Is the CCSD density matrix that of any state? The cyanide ion (CN⁻) at 2 Å, (10e, 8o)

The bond is stretched from 1.18 to 2 Å. H is the Coulomb Hamiltonian of 10 electrons in the 8 natural orbitals of a ¹A₁ CASSCF/cc-pVDZ solution, with 2 inner orbitals (2 a₁) kept full. This finite model is defined by its integrals in double precision, and its lower bounds say nothing about the continuum.

Orbitals (C2v labels; main atomic weights):
1 (a₁): N 2sσ
2 (a₁): σ on C; C 2s 88%
3 (a₁): σ; N 2p 58%, C 2p 40%
4 (b₁), 5 (b₂): π; N 2p 59%, C 2p 40%
6 (b₁), 7 (b₂): π*; C 2p 58%, N 2p 41%
8 (a₁): σ*; C 2p 55%, N 2p 36%

The determinant Φ with occupations |22222000⟩ lies at −91.8512 hartree. E is H's lowest singlet eigenvalue, in millihartree (mEh) from there, and −E will be called the correlation energy. Which positivity conditions do the CCSD moments break, and does that take the CCSD energy below E?

Energy bounds are rounded outwards (lower ones down, upper ones up), and the Hartree–Fock, MP2, CCSD and CCSD(T) energies towards E. The bounds' gaps, and the percentages that follow, come from the printed numbers.

⟨H⟩ is linear in the one- and two-electron density matrices (the moments), so its minimum under conditions that every state obeys is a lower bound, here certified in interval arithmetic. The minimizing moments are called the optimum. With annihilators a, occupations n = a†a and their total N, ⟨B†B⟩ ≥ 0 for any linear combination B of monomials aa (D), a†a† (Q) or a†a (G). For aaa (T1) or a†aa (T2), the three-electron terms cancel in ⟨B†B + BB†⟩ ≥ 0. The moments are spin-invariant, and obey the sum rules ⟨X(N − 10)⟩ = ⟨XS_z⟩ = 0 for X = 1 or a†a.

Full CI (328 ¹A₁ functions) gives a state Ψ with the leading weights |22222000⟩ 0.629, |22220020⟩ 0.080, |22202200⟩ 0.080, |22211110⟩ 0.073, |22112101⟩ 0.025, |22121011⟩ 0.025. Ψ proves E ≤ −306.12 and is numerically exact, so a lower bound's gap to that is its own slack. MP2, CCSD (iterated from the CISD amplitudes) and CCSD(T) are floating-point values for the same H, on the restricted Hartree–Fock solution that Φ relaxes to. Its HOMO–LUMO gap is 0.41 hartree. In mEh from Φ, it lies at −50.11, MP2 at −146.29, CCSD at −299.23 and CCSD(T) at −382.60.

The CCSD moments are symmetrized matrix elements between its left (Λ) and right states. They obey the sum rules and give its energy, but since the two states differ, squares need not be positive. Like the optima, they are uncertified. In this selection, n with no arrow counts both spins, and S is an orbital's spin.
rounded mean of | Ψ | CCSD | DQG+T1+T2 | DQG
n₁ | 1.996 | 1.998 | 1.996 | 1.992
n₂ | 1.986 | 1.992 | 1.984 | 1.973
n₃ | 1.856 | 1.889 | 1.839 | 1.838
n₄ | 1.647 | 1.753 | 1.642 | 1.638
n₅ | 1.647 | 1.828 | 1.642 | 1.638
n₆ | 0.359 | 0.251 | 0.365 | 0.380
n₇ | 0.359 | 0.174 | 0.365 | 0.380
n₈ | 0.150 | 0.115 | 0.166 | 0.161
a†₆↑a†₆↓a₄↓a₄↑ | −0.294 | −0.290 | −0.288 | −0.289
a†₈↑a†₈↓a₃↓a₃↑ | −0.172 | −0.155 | −0.184 | −0.192
a†₆↑a†₆↓a₂↓a₂↑ | −0.040 | −0.025 | −0.042 | −0.055
S₄·S₅ | −0.058 | −0.095 | −0.061 | −0.076
S₆·S₈ | −0.022 | −0.026 | −0.025 | −0.018

An eigenvalue is the least value of a condition's mean square over B with coefficients of norm 1. For the CCSD moments:
condition | eigenvalue | its operator B
D | −0.063 | 0.69 a₆↓a₆↑ − 0.67 a₇↓a₇↑ + 0.20 a₄↓a₄↑ − 0.13 a₅↓a₅↑ + …
Q | −0.063 | 0.71 a†₄↑a†₄↓ − 0.65 a†₅↑a†₅↓ + 0.21 a†₆↑a†₆↓ − 0.12 a†₇↑a†₇↓ + …
G | −0.14 | 0.47 a†₅↑a₇↑ + 0.47 a†₅↓a₇↓ − 0.45 a†₄↑a₆↑ − 0.45 a†₄↓a₆↓ − 0.14 n₇↑ + …
T1 | −0.10 | 0.61 a₆↓a₆↑a₅↑ + 0.45 a₇↑a₆↑a₄↓ − 0.38 a₇↑a₆↓a₄↑ − 0.35 a₇↑a₄↓a₄↑ − 0.28 a₇↑a₆↓a₆↑ + …
T2 | −0.19 | 0.41 a†₄↓a₆↓a₅↑ + 0.38 n₇↑a₅↑ + 0.34 a†₄↑a₆↑a₅↑ − 0.26 a†₆↓a₇↑a₄↓ − 0.25 a†₅↓a₇↓a₅↑ + …

CCSD violates D, for example on orbitals 4 [π] and 6 [π*]. Take B₁ = a₄↓a₄↑ and B₂ = a₆↓a₆↑.
rounded mean of | Ψ | CCSD
B₁†B₁ = n₄↑n₄↓ | 0.767 | 0.807
B₂†B₂ = n₆↑n₆↓ | 0.122 | 0.056
B₁†B₂ = a†₄↑a†₄↓a₆↓a₆↑ | −0.294 | −0.290
In the last column the cross term's size exceeds the Cauchy–Schwarz limit √(0.807×0.056) = 0.213. For B = B₁ + 2B₂, ⟨B†B⟩ = 0.807 + 4×0.056 − 4×0.290 = −0.129, against 0.079 in Ψ.

CCSD violates Q, for example on orbitals 4 [π] and 6 [π*]. Take B₁ = a†₆↑a†₆↓ and B₂ = a†₄↑a†₄↓.
rounded mean of | Ψ | CCSD
B₁†B₁ = (1−n₆↑)(1−n₆↓) = 1 − n₆↑ − n₆↓ + n₆↑n₆↓ | 0.764 | 0.805
B₂†B₂ = (1−n₄↑)(1−n₄↓) = 1 − n₄↑ − n₄↓ + n₄↑n₄↓ | 0.119 | 0.054
B₁†B₂ = a₆↓a₆↑a†₄↑a†₄↓ = a†₄↑a†₄↓a₆↓a₆↑ | −0.294 | −0.290
In the last column the cross term's size exceeds the Cauchy–Schwarz limit √(0.805×0.054) = 0.208. For B = B₁ + 2B₂, ⟨B†B⟩ = 0.805 + 4×0.054 − 4×0.290 = −0.139, against 0.064 in Ψ.

CCSD violates G, for example on orbitals 4, 5 [π] and 6, 7 [π*]. Take B₁ = a†₄↑a₆↑ and B₂ = a†₅↑a₇↑.
rounded mean of | Ψ | CCSD
B₁†B₁ = (1−n₄↑)n₆↑ = n₆↑ − n₄↑n₆↑ | 0.149 | 0.093
B₂†B₂ = (1−n₅↑)n₇↑ = n₇↑ − n₅↑n₇↑ | 0.149 | 0.058
B₁†B₂ = a†₆↑a₄↑a†₅↑a₇↑ = −a†₅↑a†₆↑a₇↑a₄↑ | 0.089 | 0.105
In the last column the cross term's size exceeds the Cauchy–Schwarz limit √(0.093×0.058) = 0.073. For B = B₁ − B₂, ⟨B†B⟩ = 0.093 + 0.058 − 2×0.105 = −0.059, against 0.120 in Ψ.

CCSD violates T1, for example on orbitals 1 [N 2sσ], 4 [π] and 6 [π*]. Take B₁ = a₄↓a₄↑a₁↑ and B₂ = a₆↓a₆↑a₁↑ (braces are anticommutators).
rounded mean of | Ψ | CCSD
{B₁†, B₁} = n₁↑n₄↑n₄↓ + (1−n₁↑)(1−n₄↑)(1−n₄↓) = 1 − n₁↑ − n₄↑ − n₄↓ + n₁↑n₄↑ + n₁↑n₄↓ + n₄↑n₄↓ | 0.766 | 0.806
{B₂†, B₂} = n₁↑n₆↑n₆↓ + (1−n₁↑)(1−n₆↑)(1−n₆↓) | 0.123 | 0.057
{B₁†, B₂} = [n₁↑ + (1−n₁↑)]a†₄↑a†₄↓a₆↓a₆↑ = a†₄↑a†₄↓a₆↓a₆↑ | −0.294 | −0.290
In the last column the cross term's size exceeds the Cauchy–Schwarz limit √(0.806×0.057) = 0.214. For B = B₁ + 2B₂, ⟨B†B + BB†⟩ = 0.806 + 4×0.057 − 4×0.290 = −0.126, against 0.082 in Ψ.

CCSD violates T2, for example on orbitals 1 [N 2sσ], 4 [π] and 6 [π*]. Take B₁ = a†₁↓a₆↓a₆↑ and B₂ = a†₁↓a₄↓a₄↑.
rounded mean of | Ψ | CCSD
{B₁†, B₁} = (1−n₁↓)n₆↑n₆↓ + n₁↓(1−n₆↑)(1−n₆↓) = n₁↓ − n₁↓n₆↑ − n₁↓n₆↓ + n₆↑n₆↓ | 0.764 | 0.804
{B₂†, B₂} = (1−n₁↓)n₄↑n₄↓ + n₁↓(1−n₄↑)(1−n₄↓) | 0.121 | 0.055
{B₁†, B₂} = [(1−n₁↓) + n₁↓]a†₆↑a†₆↓a₄↓a₄↑ = a†₆↑a†₆↓a₄↓a₄↑ | −0.294 | −0.290
In the last column the cross term's size exceeds the Cauchy–Schwarz limit √(0.804×0.055) = 0.210. For B = B₁ + 2B₂, ⟨B†B + BB†⟩ = 0.804 + 4×0.055 − 4×0.290 = −0.136, against 0.072 in Ψ.

The lower bounds L are:
conditions | L | gap over −E | seconds
DQ | −1802.09 | 489% | 0.05
DQG | −328.73 | 7.4% | 0.1
DQG+T1 | −325.13 | 6.2% | 0.2
DQG+T1+T2 | −312.62 | 2.1% | 1.4
Each comes with an identity ⟨H⟩ − L = a sum of squares, which holds for any moments that obey the sum rules. Split by condition, the certificates found give, in mEh:
certificate | moments | D | Q | G | T1 | T2 | rounding | ⟨H⟩ − L
DQ | Ψ | 84.22 | 1411.74 | – | – | – | 0.01 | 1495.97
DQ | CCSD | 81.34 | 1421.52 | – | – | – | 0.00 | 1502.86
DQG | Ψ | 0.31 | 5.44 | 16.85 | – | – | 0.01 | 22.61
DQG | CCSD | −0.06 | 4.09 | 25.48 | – | – | −0.01 | 29.50
DQG+T1 | Ψ | 0.00 | 3.74 | 11.86 | 3.40 | – | 0.01 | 19.01
DQG+T1 | CCSD | 0.00 | 1.65 | 23.52 | 0.73 | – | 0.00 | 25.90
DQG+T1+T2 | Ψ | 0.00 | 0.43 | 0.36 | 0.00 | 5.70 | 0.01 | 6.50
DQG+T1+T2 | CCSD | 0.00 | 1.03 | 1.27 | 0.00 | 11.09 | 0.00 | 13.39

CCSD is at least 6.89 mEh above E (about 2.3% of −E), although no state has its moments. DQG already shows that CCSD(T) is below E, and DQG+T1+T2 puts it at least 69.98 mEh below (about 23% of −E). MP2 is at least 159.83 mEh above E (about 52% of −E).